Two-photon Rabi model with a Stark term: bounds on ⟨a†a⟩

A doublet (σz = ±1, σ₊ = σ₋† = |↑⟩⟨↓|) couples to an untruncated oscillator a. In units of a's quantum,
H = a†a + 0.1σz − 0.5σz a†a + 0.3(a² + a†²)(σ₊ + σ₋).
Enclose ⟨a†a⟩ in the lowest of the states that H connects to |0,↓⟩ (no quanta).

Bounds are rounded outwards (lower ones down, upper ones up), and pivots are rounded down. Widths come from the printed numbers.

a²σ₊ annihilates |0,↓⟩, and a†²σ₊ and a†²σ₋ alternately generate |0,↓⟩, |2,↑⟩, |4,↓⟩, |6,↑⟩, |8,↓⟩, …. In this chain d(n) = ⟨n|H|n⟩ and β(n) = ⟨n−1|H|n⟩², counting sites from 0.
|4j,↓⟩: d(2j) = 4j − 0.1 + 0.5(4j) = 6j − 0.1, β(2j) = 0.09(4j)(4j−1).
|4j+2,↑⟩: d(2j+1) = (4j+2) + 0.1 − 0.5(4j+2) = 2j + 1.1, β(2j+1) = 0.09(4j+2)(4j+1).
Thus d = −0.1, 1.1, 5.9, 3.1, 11.9, 5.1, 17.9, 7.1, … and β = 0, 0.18, 1.08, 2.7, 5.04, 8.1, 11.88, 16.38, ….

The lowest state is a trial state for H + εa†a, whose lowest level therefore obeys E(ε) ≤ E(0) + ε⟨a†a⟩. So E(0) is needed from above, and E(±ε) from below. The state ψ = (200, −74, 15, −8, 2, −1) has Σψ² = 45770 and Σdψ² = −4000 + 6023.6 + 1327.5 + 198.4 + 47.6 + 5.1 = 3602.2, and the links subtract 2(14800√0.18 + 1110√1.08 + 120√2.7 + 16√5.04 + 2√8.1) ≥ 15342.8, so ⟨H⟩ ≤ (3602.2 − 15342.8)/45770 ≤ −0.2565. Its own value of a†a, (10952 + 900 + 384 + 32 + 10)/45770 ≈ 0.268, is no bound.

For ε = 0.05, d(2j) = 6.2j − 0.1 and d(2j+1) = 2.2j + 1.2. For any weight q > 0, a link can lower the energy by at most qψ(n)² + (β/q)ψ(n−1)², by a completed square. So H ≥ diag R, with R(n) = d(n) − q(n) − β(n+1)/q(n+1) and q(0) = 0. The weights q(2j) = 4j and q(2j+1) = 0.3(4j+2) give
R(2j) = 6.2j − 0.1 − 4j − 0.3(4j+1) = j − 0.4,
R(2j+1) = 2.2j + 1.2 − 0.3(4j+2) − 0.09(4j+3) = 0.64j + 0.33.
Beyond site 5, R(n) ≥ R(7) = 2.25 ≥ x = −0.2444, so there the pivots of H − x, eliminated inwards by p(n) = d(n) − x − β(n+1)/p(n+1), are at least q(n). From q(6) = 12, rounding down:
p(5): 5.8444 − 11.88/12 → 4.8544
p(4): 12.5444 − 8.1/4.8544 → 10.8758
p(3): 3.6444 − 5.04/10.8758 → 3.1809
p(2): 6.3444 − 2.7/3.1809 → 5.4955
p(1): 1.4444 − 1.08/5.4955 → 1.2478
p(0): 0.1444 − 0.18/1.2478 → 0.0001
All are positive, so E(0.05) ≥ −0.2444.

For ε = −0.05, d(2j) = 5.8j − 0.1 and d(2j+1) = 1.8j + 1. The same q gives R(2j) = 0.6j − 0.4 and R(2j+1) = 0.24j + 0.13. Beyond site 5, R(n) ≥ R(7) = 0.85 ≥ x = −0.2714, and from q(6) = 12:
p(5): 4.8714 − 11.88/12 → 3.8814
p(4): 11.7714 − 8.1/3.8814 → 9.6845
p(3): 3.0714 − 5.04/9.6845 → 2.5509
p(2): 5.9714 − 2.7/2.5509 → 4.9129
p(1): 1.2714 − 1.08/4.9129 → 1.0515
p(0): 0.1714 − 0.18/1.0515 → 0.0002
So E(−0.05) ≥ −0.2714.

Hence ⟨a†a⟩ ≥ (−0.2444 + 0.2565)/0.05 = 0.242 and ⟨a†a⟩ ≤ (−0.2565 + 0.2714)/0.05 = 0.298. With more digits in the energies, and ⟨a†a⟩ ≈ 0.267 as the scale:
last site kept | ε | lower | upper | width/⟨a†a⟩
2 | ±0.1 | 0.16 | 0.39 | 0.86
2 | ±0.01 | −0.41 | 0.95 | 5.1
2 | ±0.001 | −6.5 | 7.0 | 51
5 | ±0.1 | 0.228 | 0.324 | 0.36
5 | ±0.01 | 0.260 | 0.275 | 0.056
5 | ±0.001 | 0.242 | 0.293 | 0.19
11 | ±0.1 | 0.228 | 0.323 | 0.36
11 | ±0.01 | 0.2628 | 0.2720 | 0.034
11 | ±0.001 | 0.26686 | 0.26778 | 0.0034

The curvature −E″(0) ≈ 0.90 adds about 0.90|ε| to the width at small ε, while errors in the energies are divided by |ε|. From the row with last site 11 and ε = ±0.001, 0.26686 ≤ ⟨a†a⟩ ≤ 0.26778.